The ²O terms of h¹⁹ with Coulomb repulsion in a trap: a test of Hund's first rule by pair counting

19 electrons occupy the 22 states of one l = 5 shell, without spin–orbit coupling. With n_λ the number of pairs of orbital angular momentum λ,
H = 100 n₀ + 45 n₁ + 33 n₂ + 9 n₃ + 3 n₄ − 12 n₅ − 12 n₆ − 21 n₇ − 12 n₈ − 16 n₉ + 29 n₁₀,
scaled and rounded from Coulomb repulsion between nodeless oscillator orbitals, less its monopole part. Bound E, the lowest of the two ²O terms, and compare it with the term that Hund's rules pick.

Bounds are rounded outwards (lower ones down, upper ones up), the certificate's collected terms down, and the distance to Hund's term up. Gaps and percentages come from the printed numbers.

Hund's term ⁴Q occurs once and contains the determinant with m = 5, …, −5 up and m = 5, 4, 3, 2, 1, 0, −1, −2 down. That has n₀ = 8/11, n₁ = 72/11, n₂ = 40/11, n₃ = 168/11, n₄ = 72/11, n₅ = 24, n₆ = 104/11, n₇ ≈ 33.43, n₈ = 136/11, n₉ ≈ 43.75 and n₁₀ = 168/11, so, from the unrounded numbers, E(⁴Q) ≈ −864.62.

Minimizing ⟨H⟩ over mean n_λ ≥ 0, under conditions that every state obeys, bounds E from below. Of the 171 pairs, spin 1/2 makes Y = n₁ + n₃ + n₅ + n₇ + n₉ = S(S + 1)/2 + 3·19·17/8 = 243/2 triplets. L = 11 fixes X = 2 n₁ + 6 n₂ + 12 n₃ + 20 n₄ + 30 n₅ + 42 n₆ + 56 n₇ + 72 n₈ + 90 n₉ + 110 n₁₀ at 132 + 19·17·30 = 9822. So E ≥ −3145.5, at n₆ = 91/5, n₇ = 243/2 and n₈ = 313/10. The squares of the charge and spin multipoles of rank k ≤ 10 can't be negative: G_k = 19 + 2 Σ R_k n_λ ≥ 0 and G′_k = 57 + 2 (Σ_(λ odd) − 3 Σ_(λ even)) R_k n_λ ≥ 0, with the 6j symbol R_k = 11(−1)^λ{5 5 λ; 5 5 k}. The three holes form pairs too. In a channel of w = 2λ + 1 (singlet) or 3(2λ + 1) (triplet) states, reordering the operators counts h_λ = n_λ + w(1 − 2·19/22) ≥ 0 of them, so n₀ ≥ 8/11, n₁ ≥ 72/11, n₂ ≥ 40/11, n₃ ≥ 168/11, n₄ ≥ 72/11, n₅ ≥ 24, n₆ ≥ 104/11, n₇ ≥ 360/11, n₈ ≥ 136/11, n₉ ≥ 456/11 and n₁₀ ≥ 168/11. With v particles unpaired (the seniority), the quasi-spin Casimir gives n₀ = (19 − v)(5 − v)/44. Only v = 3 occurs here, so n₀ = 8/11.

Each step imposes the violated condition that raises the bound most. Only the closest runners-up are named, and bounds come from the unrounded minima.
1. G₂ = 19 + (390 n₀ + 351 n₁ + 277 n₂ + 176 n₃ + 60 n₄ − 55 n₅ − 149 n₆ − 198 n₇ − 174 n₈ − 45 n₉ + 225 n₁₀)/195 is −146 there. Imposing G₂ ≥ 0 gives E ≥ −1709.9, at n₄ ≈ 45.47, n₅ ≈ 36.53, n₆ ≈ 4.03 and n₉ ≈ 84.97. In its place, n₁₀ ≥ 168/11 would give −2484.9, n₃ ≥ 168/11 would give −2668.8 and n₁ ≥ 72/11 would give −2713.5.
2. G₄ = 19 + (234 n₀ + 156 n₁ + 36 n₂ − 69 n₃ − 107 n₄ − 60 n₅ + 36 n₆ + 96 n₇ + 36 n₈ − 108 n₉ + 36 n₁₀)/117 is −119 there. Imposing G₄ ≥ 0 gives E ≥ −1077.0, at n₂ = 33.74, n₃ ≈ 6.40, n₆ = 394/25, n₇ ≈ 43.47 and n₉ ≈ 71.63. In its place, G′₉ (which was −93) would give −1354.7, n₁₀ ≥ 168/11 would give −1366.9 and n₇ ≥ 360/11 would give −1512.0.
3. G₆ = 19 + (13260 n₀ + 3978 n₁ − 5066 n₂ − 5032 n₃ + 2040 n₄ + 5015 n₅ − 1271 n₆ − 4878 n₇ + 4614 n₈ − 1665 n₉ + 225 n₁₀)/6630 is −64.6 there. Imposing G₆ ≥ 0 gives E ≥ −946.4, at n₃ ≈ 19.74, n₅ ≈ 39.97, n₆ ≈ 22.77, n₇ ≈ 31.51, n₉ ≈ 30.28 and n₁₀ ≈ 26.73. In its place, n₅ ≥ 24 would give −1002.5.
4. Imposing n₀ ≥ 8/11 gives E ≥ −919.6, at n₀ = 8/11, n₃ ≈ 19.65, n₅ ≈ 38.44, n₆ ≈ 23.21, n₇ ≈ 31.18, n₉ ≈ 32.22 and n₁₀ ≈ 25.56. In its place, n₈ ≥ 136/11 would give −937.9.
5. Imposing n₈ ≥ 136/11 gives E ≥ −911.2, at n₀ = 8/11, n₃ ≈ 26.49, n₅ ≈ 31.85, n₆ ≈ 14.15, n₇ ≈ 31.43, n₈ = 136/11, n₉ ≈ 31.73 and n₁₀ ≈ 22.26. In its place, G′₈ (which was −26) would give −916.5.
6. Imposing n₄ ≥ 72/11 gives E ≥ −909.5, at n₀ = 8/11, n₃ ≈ 23.84, n₄ = 72/11, n₅ ≈ 29.91, n₆ ≈ 7.47, n₇ ≈ 36.98, n₈ = 136/11, n₉ ≈ 30.77 and n₁₀ ≈ 22.40. In its place, G′₁ (which was −86) would give −909.5.
7. G′₁ = 57 + (90 n₀ − 29 n₁ + 81 n₂ − 24 n₃ + 60 n₄ − 15 n₅ + 27 n₆ − 2 n₇ − 18 n₈ + 15 n₉ − 75 n₁₀)/15 is −68 there. Imposing G′₁ ≥ 0 gives E ≥ −908.2, at n₀ = 8/11, n₁ ≈ 7.07, n₃ ≈ 19.26, n₄ = 72/11, n₅ ≈ 20.41, n₆ ≈ 14.97, n₇ ≈ 30.94, n₈ = 136/11, n₉ ≈ 43.82 and n₁₀ ≈ 14.89. In its place, n₂ ≥ 40/11 would give −908.2.
8. Imposing n₂ ≥ 40/11 gives E ≥ −907.6, at n₀ = 8/11, n₁ = 289/77, n₂ = 40/11, n₃ ≈ 17.52, n₄ = 72/11, n₅ ≈ 25.61, n₆ ≈ 9.41, n₇ ≈ 34.34, n₈ = 136/11, n₉ ≈ 40.28 and n₁₀ ≈ 16.82. In its place, n₅ ≥ 24 would give −907.8.
9. Imposing n₁ ≥ 72/11 gives E ≥ −907.0, at n₀ = 8/11, n₁ = 72/11, n₂ = 40/11, n₃ ≈ 15.72, n₄ = 72/11, n₅ ≈ 21.85, n₆ ≈ 12.37, n₇ ≈ 31.96, n₈ = 136/11, n₉ ≈ 45.43 and n₁₀ ≈ 13.85. In its place, G₉ (which was −2.9) would give −907.4.
10. Imposing n₁₀ ≥ 168/11 gives E ≥ −890.1, at n₀ = 8/11, n₁ = 72/11, n₂ = 40/11, n₃ ≈ 13.01, n₄ = 72/11, n₅ = 713/26, n₆ = 241/22, n₇ ≈ 31.16, n₈ = 136/11, n₉ ≈ 43.35 and n₁₀ = 168/11. In its place, n₅ ≥ 24 would give −903.3.
11. Imposing n₃ ≥ 168/11 gives E ≥ −871.0, at n₀ = 8/11, n₁ = 72/11, n₂ = 40/11, n₃ = 168/11, n₄ = 72/11, n₅ ≈ 22.53, n₆ ≈ 10.83, n₇ ≈ 34.72, n₈ ≈ 12.49, n₉ ≈ 42.43 and n₁₀ = 168/11. In its place, G₅ (which was −2.9) would give −890.1.
12. Imposing n₅ ≥ 24 gives E ≥ −862.7, at n₀ = 8/11, n₁ = 72/11, n₂ = 40/11, n₃ = 168/11, n₄ = 72/11, n₅ = 24, n₆ ≈ 8.44, n₇ ≈ 34.24, n₈ ≈ 14.88, n₉ ≈ 41.44 and n₁₀ = 168/11.
13. Imposing n₆ ≥ 104/11 gives E ≥ −858.2, at n₀ = 8/11, n₁ = 72/11, n₂ = 40/11, n₃ = 168/11, n₄ = 72/11, n₅ = 24, n₆ = 104/11, n₇ ≈ 33.34, n₈ = 305/22, n₉ ≈ 42.34 and n₁₀ = 168/11. In its place, n₉ ≥ 456/11 would give −862.6.
Now all 31 hold. For a certificate, subtract the conditions with rounded multipliers, collect terms, and give all 171 pairs the lowest coefficient:
H ≥ H − 122.588 h₀ − 22.6471 h₄ − 54.7059 h₂ − 73.9412 h₁ − 35.4118 h₁₀ − 36.4706 h₃ − 12.8235 h₅ − 4.41176 h₆ + 6.64706 (Y − 243/2) − 0.147059 (X − 9822)
≥ 3004.4109 − 22.5880 n₀ − 22.5883 n₁ − 22.5883 n₂ − 22.5883 n₃ − 22.5883 n₄ − 22.5883 n₅ − 22.5883 n₆ − 22.5883 n₇ − 22.5883 n₈ − 22.5883 n₉ − 22.5883 n₁₀
≥ 3004.4109 − 171·22.5883 ≥ −858.2.

The best ²O vector in 6 determinants, with n_λ ≈ 0.73, 6.55, 3.64, 15.27, 6.55, 24.00, 9.98, 32.89, 13.34, 42.80, 15.28, gives E ≤ −855.7. Its excess of 2.5 over −858.2 comes from the certificate's terms (multiplier times value in the unrounded state), led by 4.41176·0.525 for h₆ (93%) and 35.4118·0.00331 for h₁₀ (5%). The other 2% is rounding. The linear program (10 ms) leaves a gap of 28% of 9.0, that vector's distance to ⁴Q. For O cubic in the fermion operators, O†O + OO† ≥ 0 has no three-body part. These T1 and T2 conditions (0.3 s) don't change the figure.
So 6.4 ≤ E − E(⁴Q) ≤ 9.0. The ²O terms obey Hund's first rule, as is proved from step 12 on.

Lower and upper bounds on the lowest term of each of these types, measured from ⁴Q:
term | how many | linear program | + T1, T2 | at most
²I | 3 | 7.2 | 7.2 | 38.7
²K | 3 | 2.3 | 4.3 | 12.0
²L | 3 | 2.0 | 3.2 | 8.8
²M | 2 | 2.0 | 2.7 | 20.0
²N | 2 | 3.1 | 3.2 | 7.9
²O | 2 | 6.4 | 6.4 | 9.0
²Q | 1 | 12.7 | 15.0 | 49.2
²R | 1 | 40.7 | 40.7 | 40.9
²T | 1 | 71.0 | 71.0 | 71.2